Sharing out the kinetic energy in H₈⁷⁺ as a bicapped trigonal antiprism

Nuclei 1–3 (charge 1) are at height z = 0.6, 0.9 from the z axis, at azimuths 0°, 120° and 240°; nuclei 4–6 (charge 1) are at height z = −0.6, 0.9 from the z axis, at azimuths 60°, 180° and 300°; nucleus 7 (charge 1) is at (0,0,1.8); nucleus 8 (charge 1) is at (0,0,−1.8). They are held fixed. An electron in ℝ³, at distances r₁, …, r₈ from them, has H = −½Δ − 1/r₁ − … − 1/r₈ in atomic units. How well do fragments of fewer than 8 nuclei bound its ground energy E from below?

Bounds are rounded outwards (lower ones down, upper ones up). Gaps, and the percentages of them closed, come from the printed bounds.

The point group D₃d makes the sites within {1–6} and {7,8} equivalent. The distances are
site | to 1 | to 2 | to 3 | to 4 | to 5 | to 6 | to 7 | to 8
1 | 0 | 1.56 | 1.56 | 1.5 | 2.16 | 1.5 | 1.5 | 2.56
7 | 1.5 | 1.5 | 1.5 | 2.56 | 2.56 | 2.56 | 0 | 3.6

If H is an average of Hamiltonians with charges on fewer sites, E is at least the average of their ground energies, since H's ground state is a trial state for each of these fragments. If each fragment's weight is shared among its images under D₃d, it's enough to match the total charges 6 on {1–6} and 2 on {7,8}. Single atoms do best with charge 8 each and the weights 3/4 and 1/4, which gives E ≥ −32. For more sites, a search with linear programs picks weights, and charges in steps of 0.5. Beyond pairs it skips some sets of sites, favouring the most spread out. Pairs are certified in spheroidal coordinates, larger fragments by Birman–Schwinger.

With nearest-neighbour pairs:
−½Δ − 4/r₁ − 4/r₄ (sites 1.5 apart) ≥ −10.86, weight 1/2
−½Δ − 4/r₁ − 4/r₇ (sites 1.5 apart) ≥ −10.86, weight 1/2
The charges add up: (1/2)(8) + (1/2)(4) = 6 on {1–6}; (1/2)(4) = 2 on {7,8}. So E ≥ −(1/2)(10.86) − (1/2)(10.86) ≥ −10.86.

With all pairs:
−½Δ − 4/r₁ − 4/r₅ (sites 2.16 apart) ≥ −9.88, weight 3/4
−½Δ − 4/r₇ − 4/r₈ (sites 3.6 apart) ≥ −9.12, weight 1/4
The charges add up: (3/4)(8) = 6 on {1–6}; (1/4)(8) = 2 on {7,8}. So E ≥ −(3/4)(9.88) − (1/4)(9.12) ≥ −9.69.

With triples:
−½Δ − 3/r₁ − 3/r₂ − 3/r₈ (sites 1.56, 2.56, 2.56 apart) ≥ −7.92, weight 1/3
−½Δ − 3/r₁ − 3/r₅ − 1.5/r₇ (sites 2.16, 1.5, 2.56 apart) ≥ −6.97, weight 2/3
The charges add up: (1/3)(6) + (2/3)(6) = 6 on {1–6}; (1/3)(3) + (2/3)(1.5) = 2 on {7,8}. So E ≥ −(1/3)(7.92) − (2/3)(6.97) ≥ −7.29.

With quadruples:
−½Δ − 2/r₁ − 2/r₂ − 2/r₃ − 2/r₈ (sites 1.56, 1.56, 2.56, 1.56, 2.56, 2.56 apart) ≥ −5.99, weight 1
Its images average to H, so E ≥ −5.99.

All 8 nuclei together, with 16 Sturmian shells each, give −5.2984 ≤ E ≤ −5.2966 in 2.4 s. Gaps are measured from −5.2966.
fragments | site sets tried | lower | gap/(−E) | previous gap closed | added time
atoms | 2 | −32 | 504% | – | –
nearest-neighbour pairs | 2 | −10.86 | 105% | 79% | 0.1 s
all pairs | 6 | −9.69 | 83% | 21% | 0.3 s
triples | 4 | −7.29 | 38% | 55% | 22 s
quadruples | 4 | −5.99 | 13% | 65% | 13 s

By weight, the chosen pairs are 2.52 apart, against 1.89 over all 28 pairs. Searching again without one pair and its equivalents takes −9.69 to −10.15 for {1,5} and −9.73 for {7,8}. The pair bound lets each fragment choose its own state, with these uncertified moments:
state | ⟨−½Δ⟩ | ⟨1/r⟩ at 1–6 | ⟨1/r⟩ at 7,8
{1,5}, charges 4, 4 | 7.86 | 2.22 | –
{7,8}, charges 4, 4 | 8.00 | – | 2.14
all 8 | 0.97 | 0.854 | 0.572
On average they pay 7.90 of kinetic energy for 17.6 of attraction, where the real state pays 0.97 for 6.3.

The nuclei repel by at least 15.85, so the −10.86 from nearest-neighbour pairs, unlike the atoms' bound, puts this geometry above −0.5, the energy of hydrogen and 7 distant bare nuclei.